N-representability conditions beyond T1 and T2: H₅⁻ as a flat ring with equal angles and spacing 1.75 Å

H₅⁻, as a flat ring with equal angles and spacing 1.75 Å. We keep all 6 electrons, in 5 delocalized ROHF/6-31G orbitals of the triplet, named by their main parts. Filled in the mean field: 1 = s(H2) + s(H3) + s(H4) + s(H5), 2 = s(H2) + s(H3) − s(H4) − s(H5). Half filled: 3 = s(H1) + s(H2) − s(H3) − s(H4) + s(H5), 4 = s(H1) − s(H2) + s(H3) + s(H4) − s(H5). Empty: 5 = s(H2) − s(H3) + s(H4) − s(H5).

H = Σ h_pq E_pq + ½ Σ (pq|rs)(E_pq E_rs − δ_qr E_ps), where E_pq = a_p†a_q + b_p†b_q, and a and b annihilate up and down electrons. Our bounds are for this finite model, defined by these rounded integrals, with h_pq = h_qp, (pq|rs) = (qp|rs) = (rs|pq) and all others zero. All energies are in millihartree.
h11 = −1577, h22 = −1460, h33 = −1485, h44 = −1273, h55 = −1296, h13 = −42, h14 = −15, h25 = −5, h34 = −1
(11|11) = 352, (11|22) = 311, (11|33) = 270, (11|44) = 268, (11|55) = 366, (22|22) = 330, (22|33) = 276, (22|44) = 294, (22|55) = 324, (33|33) = 401, (33|44) = 348, (33|55) = 269, (44|44) = 336, (44|55) = 273, (55|55) = 408
(12|12) = 99, (13|13) = 56, (14|14) = 41, (15|15) = 86, (23|23) = 32, (24|24) = 68, (25|25) = 87, (34|34) = 107, (35|35) = 51, (45|45) = 61
(11|13) = −41, (11|14) = 21, (11|25) = −44, (11|34) = −40, (22|13) = 8, (22|14) = −25, (22|25) = 22, (22|34) = −33, (33|13) = 45, (33|14) = 8, (33|25) = 23, (33|34) = 97, (44|13) = 41, (44|14) = −17, (44|25) = 42, (44|34) = 50, (55|13) = −51, (55|14) = 24, (55|25) = −55, (55|34) = −54
(12|15) = −32, (12|23) = 19, (12|24) = −54, (12|35) = 67, (12|45) = −73, (13|14) = −34, (13|25) = 62, (13|34) = 41, (14|25) = −52, (14|34) = 11, (15|23) = 38, (15|24) = −35, (15|35) = −33, (15|45) = 18, (23|24) = −40, (23|35) = 9, (23|45) = −19, (24|35) = −29, (24|45) = 46, (25|34) = 15, (35|45) = −52

We want a narrow window on the energy E of the lowest triplet. What should we reach for if even the three-index conditions T1 and T2 aren't enough? The variational 2-RDM (two-electron reduced density matrix) lower bound, or bootstrap, is a semidefinite program. Its unknowns are the one- and two-body moments (expectation values), and it minimizes ⟨H⟩ under conditions that the true state meets. The moments that it finds, the minimizer, need not be those of any state. They can be taken real, and averaged over spin rotations and the changes of orbitals' signs that leave H unchanged. For an open shell, averaging over rotations makes the program smaller but the bound weaker. We start with the sum rules ⟨N⟩ = 6, ⟨E_pq N⟩ = 6⟨E_pq⟩ and ⟨S²⟩ = 2, and with ⟨O†O⟩ ≥ 0 for every O that removes two electrons (the P condition), adds two (Q) or moves one (G). Once we have added the three-index conditions, we set a target for the gap. At each step we try several further conditions, and keep the cheapest that meets the target, or else the cheapest that gains at least half as much as the best.

For orbital 1, say, n1 = E11, m1 = 2 − n1, q1 = n1 − 1, S1 is its spin, and s1 projects on single occupation. A configuration lists the number of electrons in each orbital. The upper bound comes from a trial state, here the lowest triplet eigenvector, at −4903.946. Its main configurations, with their weights rounded down, are 22110 88.5%, 11211 2.9%, 20112 2.4%, 21111 2.3%, 02112 1.4%, 11121 1.2%. Numbers are computed in floating point unless they are called proved. Proved bounds are rounded outwards. Unproved energies and gains can be off by 1 in their last digit, as we round them so that they add up. Working uses the printed numbers, an expectation value given without working uses the unrounded moments, and a 0 may be a small number rounded.

P, Q and G give −4958.645, which leaves a gap of 54.699. We show a few of the moments, rounded, in units of 10⁻³. We mostly pick ones that differ a lot from the trial state's, or that a test below depends on.
moment | meaning | trial state | minimizer
q3 | excess electrons in orbital 3 | 29 | 579
s3 | orbital 3 singly occupied | 963 | 336
s4 | orbital 4 singly occupied | 981 | 441
S2·S4 | spin correlation of orbital 2 and orbital 4 | −2 | 85
S2·S5 | spin correlation of orbital 2 and orbital 5 | −1 | 77
E42² | a pair from orbital 2 to orbital 4 | 0 | −168
E43² | a pair from orbital 3 to orbital 4 | −4 | −277
Against the trial state, the minimizer changes the terms of H that move no electrons by −5.90. Among the others, it saves most on moving a pair from orbital 3 to orbital 4 (−29.20), then a pair from orbital 2 to orbital 4 (−11.43), then an electron from orbital 1 to orbital 3 (−10.28).

Erdahl's T1 condition is ⟨O†O + OO†⟩ ≥ 0 for any sum O of products of three annihilators. The three-body terms cancel. T2 is like T1, but for products of a creator followed by two annihilators. The negative eigenvalues of the whole T1 matrix, over spin orbitals, add up to −365 in those units, with most weight on products of the orbitals 345 (10%), 244 (9%), 235 (9%) and 125 (8%). Those of T2 add up to −1309, led by 4†15 (5%), 5†45 (4%), 4†25 (4%) and 4†35 (4%).

To find the numbered tests, we scan thousands of simple inequalities at the minimizer, and pick a few that it breaks, favouring short ones with a large estimated gain. For contrast, we sometimes add one that it meets.

(1) Let T = S1 + S2, the spin of orbitals 1 and 2, and R = S − T. They must couple to spin 1, so T·S = ½(S² + T² − R²) is 0 if T² = 0, and otherwise has these ranges: T² = ¾, −½ to 1; T² = 2, −1 to 2. So 4 T² − 3 T·S ≥ 0.
⟨T²⟩ = ⟨¾ s1 + ¾ s2 + 2 S1·S2⟩ = ¾(63) + ¾(359) + 2(−8) = 300.5
⟨T·R⟩ = ⟨S1·S3 + S1·S4 + S1·S5 + S2·S3 + S2·S4 + S2·S5⟩ = −15 + (−1) + 6 + 76 + 85 + 77 = 228
With T·S = T² + T·R, ⟨4 T² − 3 T·S⟩ = ⟨T² − 3 T·R⟩ = 300.5 − 3(228) = −383.5, which is impossible. The trial state gives 9.8.

(2) While orbital 2 holds one electron, the other orbitals have spin ½ or 3/2, to make 1 in all. Then S2·S = ½(S² + S2² − (S − S2)²) is 1 or −½. So S2·S ≤ s2.
⟨S2·S⟩ = ⟨¾ s2 + S1·S2 + S2·S3 + S2·S4 + S2·S5⟩ = ¾(359) + (−8) + 76 + 85 + 77 ≈ 499
⟨s2 − S2·S⟩ = 359 − 499 = −140, which is impossible. The trial state gives 43.

T2′ extends T2 by letting each of its two squares add its own single annihilators, on any of the same orbitals, to O.
Adding all of T1, which costs 875, leaves 39.275. Adding all of T2′ as well, which costs 10455, leaves 36.988.

Step 1. Together they give −4940.934, which leaves a gap of 36.988. We set a target of 4.
moment | meaning | trial state | minimizer
s3 | orbital 3 singly occupied | 963 | 330
s4 | orbital 4 singly occupied | 981 | 395
S2·S4 | spin correlation of orbital 2 and orbital 4 | −2 | 78
S2·S5 | spin correlation of orbital 2 and orbital 5 | −1 | 73
E43² | a pair from orbital 3 to orbital 4 | −4 | −258
Against the trial state, the minimizer changes the terms of H that move no electrons by −16.21. Among the others, it saves most on moving a pair from orbital 3 to orbital 4 (−27.21), then two electrons from orbitals 2 and 3 to orbitals 4 and 5 (−11.15), then a pair from orbital 2 to orbital 4 (−9.52).

(3) The spin of orbital 2 can couple to orbital 3 only while that holds one electron, and S2·S3 is −¾ in a singlet and ¼ in a triplet. So S2·S3 ≤ ¼ s3.
⟨¼ s3 − S2·S3⟩ = ¼(330) − 72 = 10.5, so it holds. The trial state gives 234.

(4) While orbital 2 holds one electron, the other orbitals have spin ½ or 3/2, to make 1 in all. Then S2·S = ½(S² + S2² − (S − S2)²) is 1 or −½. So S2·S ≤ s2.
⟨S2·S⟩ = ⟨¾ s2 + S1·S2 + S2·S3 + S2·S4 + S2·S5⟩ = ¾(357) + 1 + 72 + 78 + 73 ≈ 492
⟨s2 − S2·S⟩ = 357 − 492 = −135, which is impossible. The trial state gives 43.

(5) Let T = S1 + S2, the spin of orbitals 1 and 2, and R = S − T. They must couple to spin 1, so T·S = ½(S² + T² − R²) is 0 if T² = 0, and otherwise has these ranges: T² = ¾, −½ to 1; T² = 2, −1 to 2. So 4 T² − 3 T·S ≥ 0.
⟨T²⟩ = ⟨¾ s1 + ¾ s2 + 2 S1·S2⟩ = ¾(82) + ¾(357) + 2(1) ≈ 331
⟨T·R⟩ = ⟨S1·S3 + S1·S4 + S1·S5 + S2·S3 + S2·S4 + S2·S5⟩ = −7 + 6 + 16 + 72 + 78 + 73 = 238
With T·S = T² + T·R, ⟨4 T² − 3 T·S⟩ = ⟨T² − 3 T·R⟩ = 331 − 3(238) = −383, which is impossible. The trial state gives 9.8.

We can ask that a few orbitals have a positive reduced density matrix, with only the electron numbers and spins that the other orbitals can complete. Its higher moments are new unknowns, shared with any other condition on those orbitals. Three-positivity is ⟨O†O⟩ ≥ 0 for every O with terms of degree one and three, with the three-body moments as new unknowns.
A condition's cost is its number of Lagrange multipliers: one for an equation or inequality, and r(r + 1)/2 for each spin block with r rows, which makes 1000 for P, Q and G. Its least eigenvalue is that of its matrix at the current minimizer, in the moments' units, with a row for each distinct product of operators. Its gain is the rise in the bound when we add it and solve again. A density matrix has a row for each allowed state. Higher moments are chosen to make the least eigenvalue as large as possible, even where kept conditions share them.
To search for good orbitals for a type and size of condition, we find its least eigenvalue on up to 20 sets, and try those where it is lowest. Other candidates may just take the orbitals of a numbered test.
condition | cost | least eigenvalue | gain
(4) for every choice of orbitals | 5 | – | 18.495
(5) for every choice of orbitals | 10 | – | 12.952
density matrix of {3,4,5} | 76 | −30 | 24.696
density matrix of {1,2,4,5} | 361 | −12 | 28.209
density matrix of {1,3,4,5} | 361 | −12 | 28.867
density matrix of {2,3,4,5} | 361 | −14 | 29.270
density matrices of all triples | 760 | −30 | 28.358
three-positivity on {1,2,3,5} | 5732 | −1.2 | 0.374
We keep (4) for every choice of orbitals, and the gap falls to 18.493.

Step 2.
moment | meaning | trial state | minimizer
q3 | excess electrons in orbital 3 | 29 | 406
s3 | orbital 3 singly occupied | 963 | 568
s4 | orbital 4 singly occupied | 981 | 706
E43 | an electron from orbital 3 to orbital 4 | −20 | −90
E42E53 | electrons from orbital 2 to orbital 4 and from orbital 3 to orbital 5 | 45 | 222

The Brillouin conditions are ⟨[H, E_pq]⟩ = 0, which holds in any eigenstate.
condition | cost | least eigenvalue | gain
Brillouin conditions | 10 | – | 0.136
density matrix of {1,2,3} | 76 | −13 | 7.901
density matrix of {1,2,3,4} | 361 | −5.1 | 10.990
density matrix of {1,3,4,5} | 361 | −5.1 | 10.379
density matrix of {2,3,4,5} | 361 | −6.7 | 10.775
three-positivity on {1,3,4,5} | 5732 | −2.1 | 0.487
We keep the density matrix of {1,2,3}, and the gap falls to 10.592.

Step 3. The unit is now 10⁻⁴.
moment | meaning | trial state | minimizer
m2 | holes in orbital 2 | 1202 | 3577
q3 | excess electrons in orbital 3 | 289 | 2937
s3 | orbital 3 singly occupied | 9631 | 6832
E41 | an electron from orbital 1 to orbital 4 | 589 | 720
E43 | an electron from orbital 3 to orbital 4 | −199 | −750

condition | cost | least eigenvalue | gain
density matrix of {3,4,5} | 76 | −19 | 0.444
density matrix of {1,2,3,4} | 361 | −10 | 3.089
density matrix of {1,3,4,5} | 361 | −11 | 2.876
density matrix of {2,3,4,5} | 361 | −13 | 3.054
three-positivity on {2,3,4,5} | 5732 | −16 | 0.337
We keep the density matrix of {1,2,3,4}, and the gap falls to 7.503.

Step 4.
moment | meaning | trial state | minimizer
m2 | holes in orbital 2 | 1202 | 3256
q3 | excess electrons in orbital 3 | 289 | 2507
s3 | orbital 3 singly occupied | 9631 | 7294
E43 | an electron from orbital 3 to orbital 4 | −199 | −609
E21E54 | electrons from orbital 1 to orbital 2 and from orbital 4 to orbital 5 | 121 | 643
Against the trial state, the minimizer changes the terms of H that move no electrons by +29.04. Among the others, it saves most on moving an electron from orbital 3 to orbital 4 (−8.68), then two electrons from orbitals 1 and 4 to orbitals 2 and 5 (−7.90), then two electrons from orbitals 1 and 3 to orbitals 2 and 5 (−5.66).

condition | cost | least eigenvalue | gain
density matrix of {1,3,5} | 76 | −7.6 | 0.338
density matrix of {1,2,3,5} | 361 | −7.0 | 1.966
density matrix of {1,2,4,5} | 361 | −6.0 | 1.725
density matrix of {2,3,4,5} | 361 | −7.1 | 2.356
three-positivity on {1,2,3,5} | 5732 | −12 | 0.528
We keep the density matrix of {2,3,4,5}, and the gap falls to 5.147.

We stop here, at our limit of four steps.

These four additions cost 803, and fall short of the target. Leaving out each addition in turn would lose 0.000, 0.000, 2.391 and 2.356. With our additions but without T2′, the gap would be 6.892. For the member of the multiplet with Sz = S, which S₊ annihilates, instead of the average over rotations, P, Q, G, T1 and T2′ alone would leave 0.000.

For the member of the multiplet with Sz = S, which S₊ annihilates, instead of the average over rotations, P, Q and G alone would cost 2795 and leave an energy gap of 5.440.

For the conditions that we kept, the Lagrange multipliers write H as a constant plus terms with nonnegative expectation values (a sum-of-squares certificate, too long to print). Rounding them and the trial state, checking in exact arithmetic and rounding the result outwards proves −4909.094 ≤ E ≤ −4903.946.
Evaluating the certificate in the trial state shows where the remaining gap is, rounded so as to add up: 0.331 in Q, 1.195 in G, 1.121 in all of T1, 1.379 in all of T2′, 0.377 in the density matrix of {1,2,3,4} and 0.744 in the density matrix of {2,3,4,5}. The other conditions have under 0.001 each.